Delsarte–Yudin and Cohn–Woo three-point bounds for 23 axes on ℝP⁷ with the logarithmic repulsion −ln r

N = 23 undirected axes in ℝ⁸ act as classical particles. Two at an angle θ have the distance r = sin θ. The energy E sums −ln r over all 253 pairs, and E₀ is its minimum.

Bounds are rounded outwards (lower ones down, upper ones up). The percentages that pairs and triples leave or close come from the printed bounds.

With t = cos²θ, a pair has f(t) = −½ ln(1 − t). The zonal polynomials of ℝP⁷ are P₁ = (8t − 1)/7, P₂ = (40t² − 20t + 1)/21, P₃ = (896t³ − 840t² + 180t − 5)/231, P₄ = (3840t⁴ − 5376t³ + 2240t² − 280t + 5)/429, … By the addition theorem, each structure factor S_k = 1 + (2/23) Σ_pairs P_k(t) is a sum of squares. For h = Σ c_k P_k,
E = 264.5 c₀ − 11.5 h(1) + Σ_pairs (f − h) + 11.5 Σ_(k≥1) c_k S_k,
so E₀ ≥ 264.5 c₀ − 11.5 h(1) if h ≤ f and c₁, c₂, … ≥ 0.

Where should h touch f? The uniform moments are ⟨t^j⟩ = 1/8, 3/80, … If S₁ to S_m vanished, a particle's 22 partners would have Σ t^j = 23⟨t^j⟩ − 1 = 15/8, −11/80, … up to j = m. Rule m, the Gauss or Radau quadrature for these sums, puts w partners at each root t of a polynomial. As f's derivatives are nonnegative, its Hermite interpolant there is an h ≤ f. Each has c_k ≥ 0, and proves E₀ ≥ 11.5 Σ w f. The last column is the rule's own 1 + Σ w P_(m+1)(t), which no real configuration can make negative. All entries are calculated from the unrounded t and w.
m | polynomial | t (w) | f(t) | lower bound | S_(m+1)
1 | 176t − 15 | 0.085 (22) | 0.04454 | 11.2685 | 0.57
At m = 2, the rule has a root outside (0, 1). Rule 1 has S₃ = 1.5, S₄ = 0.71, S₅ = 1.1, S₆ = 0.96, S₇ = 0.98, and nothing negative up to k = 12, so by duality those degrees add nothing.

The tangent at t = 0.09 is, to 6 decimals,
h = 0.047155 + 0.549451(t − 0.09)
= −0.002295 + 0.549451t
= 0.066386 + 0.480769 P₁.
Here f − h = (t − 0.09)² f⁽²⁾(ξ)/2 ≥ 0, h(1) = 0.547155 and E₀ ≥ 11.266.

Rule 1 needs equiangular axes with Σ_z (x·z)(z·y) = (23/8) x·y. Among the 21 triangles on a pair, positive minus negative products of cosines would number (7/8)/√t = 2.9972, so 11.9986 would be positive, which isn't an integer. About one particle, each of its partners would see others at azimuthal cosines 0.226 (×11.999), −0.412 (×9.001), so (from the unrounded values) their structure factors on S⁶ would start 0, 0, 0.76, 0.5, 1.52, 1.46.

For three distinct particles x, y, z let u = x·y, v = x·z, p = y·z − uv and q = (1 − u²)(1 − v²). The zonal polynomials of the azimuths about x become Q₀ = 1, Q₁ = p, Q₂ = (7p² − q)/6, Q₃ = (3p³ − pq)/2, Q₄ = (33p⁴ − 18p²q + q²)/16, Q₅ = (143p⁵ − 110p³q + 15pq²)/48, … Averaged over triples, for i, j of the parity of k, M_k[i, j] = 21⟨u^i v^j Q_k⟩ + ⟨u^(i+j) (1 − u²)^k⟩ is positive semidefinite, by the same addition theorem, and the Gram determinant requires q ≥ p². A semidefinite program adds this up to total degree D, and interval arithmetic verifies its bound (D = 20 lost precision and is left out).
D | moments | nearest shells t (w) with w > 0.06, uncertified | lower bound | seconds
8 | 14 | 0.09 (22) | no gain | 0.3
12 | 33 | 0.09 (22) | no gain | 0.5
16 | 63 | 0.09 (22) | no gain | 1.4

The best of 1000 numerical descents has, numerically, 8 kinds of site, with t from 0.002 to 0.157. Its verified energy gives 11.2685 ≤ E₀ ≤ 11.3522. Random positions average 19.350, so the correlation energy (the amount that the upper bound saves) is 7.998. Pairs alone leave 1.0% of the correlation energy. Triples close 0% of that at D = 8, 0% at D = 12 and 0% at D = 16, leaving 1.0%.